Casimir bounds for Ni₁₀ as a ring of 10

All 10 sites are Ni²⁺ (s = 1). H = Σ J Sᵢ·Sⱼ over 10 bonds (model values, cm⁻¹):
J = 12 on 1–2, 1–10, 2–3, 3–4, 4–5, 5–6, 6–7, 7–8, 8–9, 9–10
Bound E₀, the lowest of its 59,049 energies, by splitting H into solvable pieces.

Bounds are rounded outwards (lower ones down, upper ones up). Gaps, the slack and its shares come from the printed numbers.

If H is a sum of pieces, E₀ is at least the sum of their lowest eigenvalues. S(A) sums the spins on the sites A, so S(A)² = Σ s(s+1) + 2Σ Sᵢ·Sⱼ. Two such spins of sizes a and b, coupled to c (written a ⊗ b → c), have S(A)·S(B) = [c(c+1) − a(a+1) − b(b+1)]/2. Images are under the 20 symmetries generated by (2 10)(3 9)(4 8)(5 7) and (1 2 3 4 5 6 7 8 9 10).

Minimizing each bond, E₀ ≥ −10×12×1×(1 + 1) = −240. That would need S₁·S(2,10) = −2×2 = −4, below its minimum −3.

A star is a site with some of its neighbours. A linear program shares the couplings among stars:
  6 S₁·S(2,10) ≥ −6×1×(2 + 1) = −18 [10 images]
Pairs in several pieces get their full J: 2×6 = 12 on 1–2 (and pairs equivalent by symmetry). So E₀ ≥ −10×18 = −180.

Any state's mean energy bounds E₀ from above. A collinear state with 2, 4, 6, 8, 10 down satisfies every bond and gives −10×12 = −120. In a coupled state Sᵢ acts as gᵢS(A) (projection theorem), with g = 1 at first. Joining A to B adds the energy K times the product S(A)·S(B), where K = Σ J gᵢgⱼ over the bonds between them:
  Align S(2,10) to 2: g = 1/2.
  Align S(7,9) to 2: g = 1/2.
  S(7,9) with S₈, 2 ⊗ 1 → 1: product (2 − 6 − 2)/2 = −3, K = 2×12×(1/2) = 12, energy −36; g scales by (6 − 3)/2 = 3/2 and −1/2.
  S₅ with S(7,8,9), 1 ⊗ 1 → 2: product (6 − 2 − 2)/2 = 1, K = 0, energy 0; g scales by 1/2 and 1/2.
  S(5,7,8,9) with S₆, 2 ⊗ 1 → 1: product (2 − 6 − 2)/2 = −3, K = 12×(1/2) + 12×(3/8) = 10.5, energy −31.5; g scales by (6 − 3)/2 = 3/2 and −1/2.
  S₁ with S(2,10), 1 ⊗ 2 → 1: product (2 − 2 − 6)/2 = −3, K = 2×12×(1/2) = 12, energy −36; g scales by (2 − 3)/2 = −1/2 and 3/2.
  S(1,2,10) with S₄, 1 ⊗ 1 → 2: product (6 − 2 − 2)/2 = 1, K = 0, energy 0; g scales by 1/2 and 1/2.
  S₃ with S(5…9), 1 ⊗ 1 → 2: product (6 − 2 − 2)/2 = 1, K = 0, energy 0; g scales by 1/2 and 1/2.
  S(1,2,4,10) with S(3,5…9), 2 ⊗ 2 → 0: product (0 − 6 − 6)/2 = −6, K = 2×12×(3/8)×(1/2) + 12×(1/2)×(1/2) + 12×(9/32)×(3/8) = 561/64, energy −1683/32.
So E₀ ≤ −2×36 − 31.5 − 1683/32 = −4995/32, with S = 0.

method | certified E₀ | relative gap to −169.12
10 bonds | ≥ −240.00 | 42%
+ 10 stars | ≥ −180.00 | 6.4%
+ mixtures of S(A)², S(B)², S(A)·S(B) (<0.1 s) | ≥ −180.00 | 6.4%
SDP, ⟨O†O⟩ ≥ 0 for O linear in the spins (5 moments, <0.1 s) | ≥ −240.01 | 42%
SDP, O quadratic (76 moments, <0.1 s) | ≥ −171.11 | 1.2%
collinear | ≤ −120.00 | 29%
coupled | ≤ −156.09 | 7.7%
matrix-product state (51 multiplets kept, S = 0, 0.5 s) | ≤ −169.12 | 0

Uncertified ⟨Sᵢ·Sⱼ⟩, averaged over images, in the matrix-product state (coupled state in brackets): −1.409 (−1.301) on 1–2. The last split's slack, −169.12 + 180 = 10.88, divides among its pieces by how far their means in that state (from unrounded correlations) exceed their minima:
piece | mean | minimum | share with images
6 S₁·S(2,10) | −16.913 | −18 | 100%